Sum-rule bounds on the polarizability of H₂SiS

H₂SiS is planar (yz), with Si–S in that order along the twofold axis z. It has Si–H = 1.49 Å, Si–S = 1.96 Å and ∠HSiS = 125°. Ĥ is the Coulomb Hamiltonian of 8 electrons (24 more are frozen) in 8 orbitals: 3b₂² 9a₁² 3b₁² 4b₂² of Hartree–Fock (RHF) in aug-cc-pVDZ, and the 4 virtual combinations spanning their coupled response to an electric field along x. Its rounded integrals define a finite-basis problem, not the continuum one. Energies are in Eh, with totals counted from E(RHF) = −687.630 Eh. The Fock levels are 3b₂ −0.534 (58% on H), 9a₁ −0.468 (65% on S), 3b₁ −0.376 (76% on S), 4b₂ −0.360 (90% on S), v₁ 0.137, v₂ 0.218, v₃ 0.238 and v₄ 0.400. Percentages are uncertified weights of orbitals on sets of like atoms and, below, of vectors in excitations i → a of the RHF determinant (only the largest are listed).

ψ is the lowest of 468 ¹A₁ states (in C₂v). An excited state n, at ω above it, has strength s = |⟨n|X|ψ⟩|², where X sums the electrons' coordinates. Bound α_xx = 2Σs/ω in atomic units, from the sums m_k = Σsωᵏ, which are expectation values in ψ, and a sharp floor under ω. Bounds are rounded outwards. Widths are taken from the printed bounds; other table entries, intermediate steps and diagnostics use unrounded values.

X takes ψ into 432 excited ¹B₁ states, as 43% 3b₁ → v₁, 18% 3b₂ → v₂ and 17% 4b₂ → v₄. The lowest (95% 3b₁ → v₁) has ω ≥ Δ = 0.315. Both ψ and Δ come from an untimed diagonalization, and are then verified. The sums are m₀ = 7.80244, m₁ = 3.81455, m₂ = 1.96396 and m₃ = 1.05173. Putting every ω at Δ gives Unsöld's α_xx ≤ 2m₀/Δ = 15.605/0.315 ≈ 49.6. The mean is a₁ = m₁/m₀ = 0.48889, so by convexity α_xx ≥ 15.605/0.48889 ≈ 31.9. With the variance b₁² = m₂/m₀ − a₁² ≈ 0.01270, the worst case is a 2×2 matrix with elements a₁, b₁ and a* that has one level at Δ. That needs a* = 0.315 + 0.01270/(0.48889 − 0.315) ≈ 0.3880, so α_xx ≤ 15.605/(0.48889 − 0.01270/0.3880) ≈ 34.3. From m₃ the true element is a₂ ≈ 0.4355, and 15.605/(0.48889 − 0.01270/0.4355) ≈ 33.94 is a lower bound again. In general the sums through m_2k fix k Lanczos steps, and α_xx = 2m₀/(a₁ − b₁²/(a₂ − b₂²/…)). As the derivatives of 1/ω alternate in sign, this is too low when cut off after a_k (Gauss), and too high when closed by the a* that puts a pole at Δ (Radau):
k | a_k | b_k | a* | α_xx ≥ | ≤ | width/middle
1 | 0.4889 | 0.1127 | 0.3880 | 31.9 | 34.3 | 7.3%
2 | 0.4355 | 0.1782 | 0.9842 | 33.94 | 34.12 | 0.53%
3 | 1.300 | 0.4024 | 0.8269 | 34.071 | 34.096 | 0.073%
4 | 1.116 | 0.3588 | 0.7602 | 34.0887 | 34.0924 | 0.011%

The 4 steps take 5 ms. At k = 2, Gauss puts the rounded strengths 3.001 at 0.346 and 4.801 at 0.578, and Radau 2.197 at 0.315, 5.577 at 0.555 and 0.028 at 1.039. The uncertified spectrum's main lines are 2.04 at 0.315 (95% 3b₁ → v₁), 2.06 at 0.545 (87% 3b₂ → v₂) and 3.14 at 0.566 (83% 4b₂ → v₄). Radau's pole at Δ gives 41% of its bound, and the real level 38% of α_xx. The upper side has 14% of the unrounded slack. The oscillator strengths sum to 2m₁ = 7.63, against 8 active electrons.

For comparison, coupled Hartree–Fock with all electrons and all of aug-cc-pVDZ gives α_xx = 38.7 (uncertified). At a frequency ν < 0.315, 2/ω becomes 1/(ω − ν) + 1/(ω + ν). At k = 4, the ν² coefficient of α_xx lies in [203.99, 204.49], and α_xx(ν) in:
ν | k = 1 | k = 2 | k = 4
0.095 | [33.1, 36.3] | [35.81, 36.13] | [36.0697, 36.0796]
0.19 | [37.5, 45.2] | [43.4, 44.8] | [44.525, 44.611]
0.28 | [47.4, 95.9] | [71.7, 93.6] | [88.0, 91.9]